Four protons in the 0h11/2 shell with a schematic force: bounds on the lowest I = 0 level

Four protons occupy one j = 11/2 orbit, a finite basis of 12 states. In MeV,
H = 3 n₀ + 2 n₂ − 3 n₄ − 2 n₆ − n₈ − n₁₀,
where n_J counts the pairs of angular momentum J = 0, 2, …, 10. Bound E, the lowest of the two levels with total spin I = 0.

After allowing for any numerical error, bounds are rounded outwards (lower ones down, upper ones up), and the certificate's collected terms down. Gaps and percentages come from the printed numbers.

⟨H⟩ depends only on the mean n_J ≥ 0, so minimizing it under any conditions that every state obeys bounds E from below. There are 4·3/2 = 6 pairs, so E ≥ 6·(−3) = −18. Written as a sum over pairs, I² fixes X = 6 n₂ + 20 n₄ + 42 n₆ + 72 n₈ + 110 n₁₀ at I(I + 1) + 4·2·j(j + 1) = 286. These sum rules give −14.32, at n₄ = 187/45 and n₁₀ = 83/45.

The square of the rank-k multipole operator (k = 2, …, 11) can't be negative. Recoupled into pairs, it is G_k = 4 + 2 Σ R_k(J) n_J ≥ 0, with R_k(J) = −12{11/2 11/2 J; 11/2 11/2 k} (a 6j symbol). With v particles unpaired (the seniority), the quasi-spin Casimir gives n₀ = (4 − v)(10 − v)/24. The levels divide into 1 with v = 0 and 1 with v = 4, so n₀ ≤ 5/3.

Of these 11 inequalities the minimum violates one. Each step imposes the violated one that raises the bound most. Bounds come from the unrounded minima.
1. G₄ = 4 + (6006 n₀ + 1614 n₂ − 2593 n₄ − 525 n₆ + 2373 n₈ − 2871 n₁₀)/3003 is −1.35 there. Imposing G₄ ≥ 0 gives E ≥ −13.65, at n₄ ≈ 3.82, n₈ ≈ 0.792 and n₁₀ ≈ 1.39.
Now all 11 hold. For a certificate, subtract the conditions with rounded multipliers, collect terms, and give all 6 pairs the lowest coefficient:
H ≥ H − 0.495 G₄ − 0.0227 (X − 286)
≥ 4.512 + 2.010 n₀ + 1.597 n₂ − 3.027 n₄ − 2.867 n₆ − 3.026 n₈ − 3.024 n₁₀
≥ 4.512 − 6·3.027 ≥ −13.65.
Leaving out one group at a time, the linear program falls to −14.32 without the even-rank G_k, and can spare seniority or the odd-rank G_k.

Trial states in this sector bound E from above. The one of seniority 0, with n_J ≈ 1.67, 0.33, 0.60, 0.87, 1.13, 1.40, gives E ≤ −0.39. One of greatest G₂, with n_J ≈ 1.34, 0.06, 2.02, 0.53, 0.09, 1.97, gives E ≤ −5.03. The best I = 0 vector in 33 determinants (20 ms), with n_J ≈ 0.15, 0.19, 3.23, 0.002, 1.23, 1.20, gives E ≤ −11.30. The best vector's excess of 2.35 MeV over −13.65 comes from the certificate's terms (multiplier times value in the unrounded state), led by 4.624·0.190 for n₂ (37%), 5.037·0.149 for n₀ (32%) and 0.495·1.43 for G₄ (30%). The other 1% is rounding and smaller terms.

For O of the form a†a†a† (T1) or a†a†a (T2), the three-body terms of O†O + OO† ≥ 0 cancel, which leaves 28 matrix conditions on the n_J, of size ≤ 6. Step 1 violates ten, above all T2 at rank 11/2. That one implies 62 n₀ + 10 n₂ − 6 n₄ + 4 n₆ + 12 n₈ − n₁₀ ≥ 0, where step 1 has −15, and this cut alone gives −12.82. With all 28, a minimum (uncertified) has n_J ≈ 0.003, 0.00, 2.66, 1.00, 1.73, 0.60.
conditions | E ≥ | gap | time
sum rules | −14.32 | 72% | <1 ms
linear program | −13.65 | 56% | 1 ms
+ T1 | −13.65 | 56% | 20 ms
+ T2 | −12.32 | 24% | 50 ms
Gaps to the upper bound are shares of the 4.21 MeV of binding below −7.09, the mean energy of all states. So −12.32 ≤ E ≤ −11.30 MeV, with the lower bound from the T2 row, whose own certificate isn't printed.

Nearby spins have these numbers of levels, two lower bounds and upper bound.
I | levels | linear program | + T1, T2 | E ≤
0 | 2 | −13.65 | −12.32 | −11.30
2 | 3 | −13.51 | −12.34 | −11.20
3 | 1 | −13.37 | −12.35 | −9.01
4 | 4 | −13.19 | −12.22 | −11.28
5 | 2 | −12.97 | −12.04 | −9.87
6 | 4 | −12.69 | −11.82 | −11.38
7 | 2 | −12.37 | −11.56 | −10.50
8 | 4 | −12.01 | −11.25 | −9.83
The ground state lies at or below −11.38. Run on all 15 possible spins, listed or not, the linear program leaves I ≤ 9 for it, the least bound among the rest being −11.15 at I = 10. Adding T1 and T2 leaves I ≤ 7, the least bound among the rest being −11.25 at I = 8.